Handy–Bessis bounds for the double well x¹⁰ + 5x⁴ − 0.5x²

A particle on the whole line has H = ½p² + V, with V = x¹⁰ + 5x⁴ − 0.5x² and ħ = m = 1. V has local minima of −0.0125 at x ≈ ±0.224; a local maximum of 0 at x = 0. Bound the lowest level, E₀.

Bounds, including derived ones, are rounded outwards (lower ones down, upper ones up). Widths come from the printed numbers.

The lowest state has no node, so μₜ = ∫xᵗψ dx are the moments of a positive measure. For a test function h, (H − E)h = R with
  R = −0.5h″ + (x¹⁰ + 5x⁴ − 0.5x² − E)h.
At E = E₀, ∫Rψ dx = 0. Taking h = xᵗ for even t gives
  μₜ₊₁₀ + 5μₜ₊₄ − 0.5μₜ₊₂ − Eμₜ − 0.5t(t − 1)μₜ₋₂ = 0
With μ₀ = 1, in terms of E, μ₂, μ₄, μ₆ and μ₈,
  μ₁₀ = E + 0.5μ₂ − 5μ₄
  μ₁₂ = 1 + Eμ₂ + 0.5μ₄ − 5μ₆
  μ₁₄ = 6μ₂ + Eμ₄ + 0.5μ₆ − 5μ₈
  μ₁₆ = −5E − 2.5μ₂ + 40μ₄ + Eμ₆ + 0.5μ₈
  μ₁₈ = −5 + 0.5E + 0.25μ₂ − 5Eμ₂ − 5μ₄ + 53μ₆ + Eμ₈

Their Hankel matrix must be positive. For instance,
  μ₆μ₁₀ − μ₈² = Eμ₆ + 0.5μ₂μ₆ − 5μ₄μ₆ − μ₈² ≥ 0
  μ₈μ₁₂ − μ₁₀² = −E² − Eμ₂ + 10Eμ₄ + μ₈ − 0.25μ₂² + 5μ₂μ₄ + Eμ₂μ₈ − 25μ₄² + 0.5μ₄μ₈ − 5μ₆μ₈ ≥ 0
Where that fails, some h has R > 0, which the integral above forbids at E₀. At E = 0.9,
  h = x⁴ − 3.4x² + 3.3
  h″ = 12x² − 6.8
  R = x¹⁴ − 3.4x¹² + 3.3x¹⁰ + 5x⁸ − 17.5x⁶ + 17.3x⁴ − 4.59x² + 0.43
R is positive, with minimum 0.068 at x ≈ ±0.420. As h > 0 too, the local energy E + R/h exceeds E, and E₀ > 0.9 (Barta).
At E = 1.3,
  h = x⁶ − 8x⁴ + 21x² − 16.3
  h″ = 30x⁴ − 96x² + 42
  R = x¹⁶ − 8x¹⁴ + 21x¹² − 11.3x¹⁰ − 40.5x⁸ + 107.7x⁶ − 96.6x⁴ + 28.85x² + 0.19
R is positive, with minimum 0.19 at x = 0. Here h changes sign at x ≈ ±1.17. Kept only where h < 0, so that hR < 0, the test function is a trial state of energy below E, so E₀ < 1.3.
The table has the best bounds found as more moments are used, each with an exactly checked h. Diagonalization guides the search for E. The interval's width is relative to the first excitation energy, E₁ − E₀ ≈ 3.01.

moments up to | largest parity block | E₀ | width | seconds
x¹⁰ | 3 | ≥ −0.1 | — | 0.02
x¹² | 4 | ≥ −0.1 | — | 0.02
x¹⁴ | 4 | ≥ 0.96 | — | 0.02
x¹⁶ | 5 | [0.96, 1.26] | 0.10 | 0.03
x²⁰ | 6 | [1.089, 1.16] | 0.024 | 0.03
x²⁴ | 7 | [1.1007, 1.1038] | 0.0010 | 0.04
x²⁸ | 8 | [1.1007, 1.10168] | 3.3×10⁻⁴ | 0.05
x³² | 9 | [1.101398, 1.101448] | 1.7×10⁻⁵ | 0.06
x⁴⁰ | 11 | [1.10141742, 1.1014187] | 4.3×10⁻⁷ | 0.09

Any positive factor may multiply both the measure and the test function, which changes the recursion. With moments up to x¹⁶, and factors scaled to the diagonalized state's size:

factor | E₀ | width
exp(−0.6x²) | [1.05, 1.37] | 0.11
exp(−1.6x²) | [1.01, 1.130] | 0.040
exp(−4x²) | [1.03, 1.48] | 0.15
exp(−0.7x⁴) | [0.90, 1.16] | 0.086
exp(−2x⁴) | ≤ 1.30 | —
exp(−5x⁴) | ≤ 1.8 | —

With the factor exp(−1.6x²),
  R = −0.5h″ + 3.2xh′ + (x¹⁰ + 5x⁴ − 5.62x² + 1.6 − E)h
  μₜ₊₁₀ + 5μₜ₊₄ − 5.62μₜ₊₂ + [1.6(2t + 1) − E]μₜ − 0.5t(t − 1)μₜ₋₂ = 0
At E = 1.09,
  h = x⁸ − 2.5x⁶ − 4x⁴ + 6x² + 11.84
  h′ = 8x⁷ − 15x⁵ − 16x³ + 12x
  h″ = 56x⁶ − 75x⁴ − 48x² + 12
  R = x¹⁸ − 2.5x¹⁶ − 4x¹⁴ + 11x¹² − 6.28x¹⁰ + 20.16x⁸ − 24.795x⁶ + 9.74x⁴ − 1.0808x² + 0.0384
R is positive, with minimum 0.0023 at x ≈ ±0.275. Also h > 0, so E₀ > 1.09.
At E = 1.2,
  h = x⁴ − 0.9x² − 1.8
  h′ = 4x³ − 1.8x
  h″ = 12x² − 1.8
  R = x¹⁴ − 0.9x¹² − 1.8x¹⁰ + 5x⁸ − 10.12x⁶ + 9.258x⁴ − 2.004x² + 0.18
R is positive, with minimum 0.055 at x ≈ ±0.369. Here h changes sign at x ≈ ±1.37, so E₀ < 1.2.

moments up to | E₀ with this factor | width | seconds
x¹⁰ | ≥ 0.06 | — | 0.01
x¹² | [0.84, 2.1] | 0.42 | 0.02
x¹⁴ | [0.84, 1.17] | 0.11 | 0.02
x¹⁶ | [1.01, 1.130] | 0.040 | 0.03
x²⁰ | [1.0995, 1.112] | 0.0042 | 0.03
x²⁴ | [1.0996, 1.10173] | 7.1×10⁻⁴ | 0.04
x²⁸ | [1.101372, 1.10172] | 1.2×10⁻⁴ | 0.05
x³² | [1.101374, 1.101426] | 1.7×10⁻⁵ | 0.06
x⁴⁰ | [1.1014169, 1.10141807] | 3.9×10⁻⁷ | 0.1

Together, these bounds put E₀ in [1.10141742, 1.10141807].

Perturbation theory about the oscillator 5.12x², whose lowest state is exp(−1.6x²), multiplies that state by 1 + h₁ + h₂ + …, with
  h₁ = (71119303x² − 81286000x⁴ − 13440000x⁶ − 9216000x⁸ − 5242880x¹⁰)/167772160
Its partial sums, of the terms as rounded, compare with the best bounds on E₀ as follows.

order | energy term | sum | (sum − nearer bound)/(E₁ − E₀)
0 and 1 | ≈ 1.1761 | 1.1761 | 0.025
2 | ≈ −0.5084 | 0.6677 | −0.14
3 | ≈ 15.1786 | 15.8463 | 4.9
4 | ≈ −1750.6994 | −1734.8531 | −580

Let E* be the lowest level for odd states. With test functions x exp(−1.6x²) h,
  R = −0.5h″ + (3.2x − x⁻¹)h′ + (x¹⁰ + 5x⁴ − 5.62x² + 4.8 − E)h
  μₜ₊₁₀ + 5μₜ₊₄ − 5.62μₜ₊₂ + [1.6(2t + 3) − E]μₜ − 0.5t(t + 1)μₜ₋₂ = 0
  μ₁₀ = −4.8 + E + 5.62μ₂ − 5μ₄
  μ₁₂ = 3 − 11.2μ₂ + Eμ₂ + 5.62μ₄ − 5μ₆
  μ₁₄ = 10μ₂ − 17.6μ₄ + Eμ₄ + 5.62μ₆ − 5μ₈
At E = 4.09,
  h = x⁸ − 1.6x⁶ − 4.8x⁴ + 2.95x² + 13
  h′ = 8x⁷ − 9.6x⁵ − 19.2x³ + 5.9x
  h″ = 56x⁶ − 48x⁴ − 57.6x² + 5.9
  R = x¹⁸ − 1.6x¹⁶ − 4.8x¹⁴ + 7.95x¹² − 0.62x¹⁰ + 11.302x⁸ − 26.13x⁶ + 17.173x⁴ − 4.0855x² + 0.38
R is positive, with minimum 0.059 at x ≈ ±0.445. Also h > 0, so E* > 4.09.
At E = 4.3,
  h = x⁴ − 0.4x² − 2
  h′ = 4x³ − 0.8x
  h″ = 12x² − 0.8
  R = x¹⁴ − 0.4x¹² − 2x¹⁰ + 5x⁸ − 7.62x⁶ + 5.548x⁴ − 1.52x² + 0.2
R is positive, with minimum 0.064 at x ≈ ±0.468. Here h changes sign at x ≈ ±1.28, so E* < 4.3.
Moments up to x⁴⁰ put E* in [4.1097708, 4.1097754], and E* − E₀ in [3.00835273, 3.00835798].